Intermediate Hamiltonians for the Gaussian well

In the continuum in three dimensions, H = −∇² + V(r) (ħ = 1, mass ½), with V(r) = −60e^(−r²). Bound the lowest level E with ℓ = 0 and with ℓ = 1, by splitting off a solvable Coulomb Hamiltonian H₀ and projecting the rest on N functions. Errors, in brackets, are relative to the binding energy.

Bounds are rounded outwards (lower ones down, upper ones up), and the Sturmians' κ and Z in the safe direction. Errors come from the printed numbers.

Write H = H₀ + W with W > 0. By Cauchy–Schwarz, W ≥ Σ|i⟩(B⁻¹)ᵢⱼ⟨j| for any N functions, where Bᵢⱼ = ⟨i|1/W|j⟩. Bazley takes H₀'s lowest eigenstates, so the levels are bounded below by those of an N×N matrix, but capped at the first level of H₀ that is left out. Ritz's upper bound uses ⟨i|W|j⟩ in place of B⁻¹. Integrals and eigenvalues are enclosed in interval arithmetic, and errors are measured from the middle of a validated node count's interval. The tables give that matrix's lowest eigenvalue, the cap, and the resulting bounds.

For ℓ = 0, −38.6923409 < E < −38.6923408, and the next level is between −15.99 and −15.98. The base potential −28/r leaves W = 28/r − 60e^(−r²). H₀'s levels begin −196, −49 and −196/9, and its first two reduced radial functions are r e^(−14r) and (1 − 7r)r e^(−7r). In the first, ⟨1/W⟩ ≈ 0.00571008, whose inverse 175.129 replaces ⟨W⟩ ≈ 332.901. For N = 2, with normalized functions, B ≈ [[0.005710076, −0.004800936], [−0.004800936, 0.09369703]] and B⁻¹ ≈ [[183.013, 9.37741], [9.37741, 11.1532]].
N | matrix's lowest | cap | lower | Ritz | lower, next level
1 | −20.87 | −49 | −49.0 (27%) | 137 (454%) | −49.0 (207%)
2 | −40.99 | −196/9 | −41.0 (6.0%) | −37.86 (2.2%) | −21.8 (36%)
3 | −40.44 | −49/4 | −40.5 (4.7%) | −38.12 (1.5%) | −17.6 (10%)
4 | −40.23 | −7.84 | −40.3 (4.2%) | −38.20 (1.3%) | −17.3 (8.2%)
6 | −40.08 | −4 | −40.1 (3.6%) | −38.25 (1.1%) | −17.1 (7.0%)
The cap sets the lower bound on E at N = 1.

The deeper base −86/r, tuned for N = 6, has the levels −1849, −462.25 and −1849/9. In its lowest state, ⟨1/W⟩ ≈ 0.000419289, whose inverse 2384.99 replaces ⟨W⟩ ≈ 3638.10. For N = 2, with normalized functions, B ≈ [[0.0004192888, −0.0001650901], [−0.0001650901, 0.001824926]] and B⁻¹ ≈ [[2473.08, 223.725], [223.725, 568.206]].
N | matrix's lowest | cap | lower | Ritz | lower, next level
1 | 536.0 | −462.25 | −463 (1100%) | 1790 (4730%) | −463 (2800%)
2 | 22.72 | −1849/9 | −206 (432%) | 57.1 (248%) | −206 (1190%)
3 | −31.98 | −1849/16 | −115.6 (199%) | −26.8 (31%) | −115.6 (623%)
4 | −38.7473 | −73.96 | −74.0 (91%) | −38.30 (1.0%) | −74.0 (363%)
6 | −38.856 | −1849/49 | −38.86 (0.43%) | −38.58 (0.29%) | −37.8 (136%)
The cap sets the lower bound on E at N = 1, 2, 3 and 4.

Bound Coulomb states are not complete, but the Sturmians Sₙ, which are r e^(−κr) times Laguerre polynomials orthonormal in the weight 1/r, are. With a base −Z/r, they make H₀ + κ² diagonal, with entries 2κ(n + 1) − Z for n = 0, 1, …. Projecting W on Sₙ/r then proves E ≥ −κ² if that diagonal plus B⁻¹ is positive, and no omitted entry is negative. Any Z ≥ 26 keeps W positive, and Z is taken about as large as the omitted entries allow. The Ritz column uses its own κ, at which −κ² is its result. For N = 1, κ = 7 and Z = 28 give the entries −14 and 0, and B⁻¹ ≈ 17.6767 lifts the first to 3.7. For N = 2, κ = 6.2283 and Z = 37.3 give the entries −24.8434, −12.3868 and 0.0698. Then B ≈ [[0.03707632, −0.009508388], [−0.009508388, 0.05225491]], and the sum [[3.44822, 5.14799], [5.14799, 7.68689]] has determinant 0.0043.
N | κ | Z | lower | Sturmian Ritz | time
1 | 7 | 28 | −49.0 (27%) | −27.0 (30%) | 90 ms
2 | 6.2283 | 37.3 | −38.792 (0.26%) | −37.6 (2.8%) | 0.2 s
3 | 6.2216 | 49 | −38.709 (0.043%) | −38.592 (0.26%) | 0.5 s
4 | 6.22048 | 62 | −38.6944 (0.0053%) | −38.667 (0.065%) | 0.5 s
6 | 6.2203222 | 87 | −38.692409 (0.00018%) | −38.69198 (0.00093%) | 0.9 s
From below, two Sturmians beat the best result with six bound states.

For ℓ = 1, −25.903017 < E < −25.903016, and the next level is between −7.124 and −7.123. With the base −28/r, H₀'s levels begin −49, −196/9 and −49/4, and its first two reduced radial functions are r²e^(−7r) and (1 − 7r/3)r²e^(−14r/3). In the first, ⟨1/W⟩ ≈ 0.0630702, whose inverse 15.8553 replaces ⟨W⟩ ≈ 46.0439. For N = 2, with normalized functions, B ≈ [[0.06307022, −0.05276347], [−0.05276347, 0.1760407]] and B⁻¹ ≈ [[21.1614, 6.34257], [6.34257, 7.58152]].
N | matrix's lowest | cap | lower | Ritz | lower, next level
1 | −33.14 | −196/9 | −33.2 (28%) | −2.9 (89%) | −21.8 (206%)
2 | −30.33 | −49/4 | −30.4 (17%) | −23.4 (9.7%) | −12.25 (72%)
3 | −29.26 | −7.84 | −29.3 (13%) | −24.4 (5.8%) | −11.71 (64%)
4 | −28.79 | −49/9 | −28.8 (11%) | −24.8 (4.3%) | −11.68 (64%)
6 | −28.40 | −49/16 | −28.4 (9.6%) | −25.05 (3.3%) | −11.62 (63%)

The deeper base −64/r, tuned for N = 6, has the levels −256, −1024/9 and −64. In its lowest state, ⟨1/W⟩ ≈ 0.00294587, whose inverse 339.458 replaces ⟨W⟩ ≈ 453.711. For N = 2, with normalized functions, B ≈ [[0.00294587, −0.00131679], [−0.00131679, 0.00915523]] and B⁻¹ ≈ [[362.782, 52.1787], [52.1787, 116.732]].
N | matrix's lowest | cap | lower | Ritz | lower, next level
1 | 83.5 | −1024/9 | −113.8 (339%) | 198 (864%) | −114 (1500%)
2 | −18.74 | −64 | −64.0 (147%) | −11.0 (58%) | −64.0 (798%)
3 | −25.90440 | −40.96 | −41.0 (58%) | −25.8953 (0.030%) | −41.0 (476%)
4 | −25.90576 | −256/9 | −28.5 (10%) | −25.8999 (0.012%) | −28.5 (300%)
6 | −25.90577 | −16 | −25.9058 (0.011%) | −25.9002 (0.011%) | −16.00 (125%)
The cap sets the lower bound on E at N = 1, 2, 3 and 4.

With Sturmians, the entries are 2κ(n + 2) − Z. For N = 1, κ = 5.142 and Z = 30.8 give the entries −10.232 and 0.052, and B⁻¹ ≈ 10.2342 lifts the first to 0.0022. For N = 2, κ = 5.101 and Z = 40 give the entries −19.596, −9.394 and 0.808. Then B ≈ [[0.0488981, −0.0108019], [−0.0108019, 0.0514686]], and the sum [[1.84893, 4.50072], [4.50072, 10.9799]] has determinant 0.045.
N | κ | Z | lower | Sturmian Ritz | time
1 | 5.142 | 30.8 | −26.45 (2.1%) | −22.2 (14%) | 0.1 s
2 | 5.101 | 40 | −26.03 (0.49%) | −25.48 (1.6%) | 0.3 s
3 | 5.0918 | 50 | −25.927 (0.093%) | −25.74 (0.63%) | 0.4 s
4 | 5.0897 | 61 | −25.9051 (0.0080%) | −25.847 (0.22%) | 0.6 s
6 | 5.089525 | 81 | −25.90327 (0.00098%) | −25.8995 (0.014%) | 0.9 s
From below, four Sturmians beat the best result with six bound states.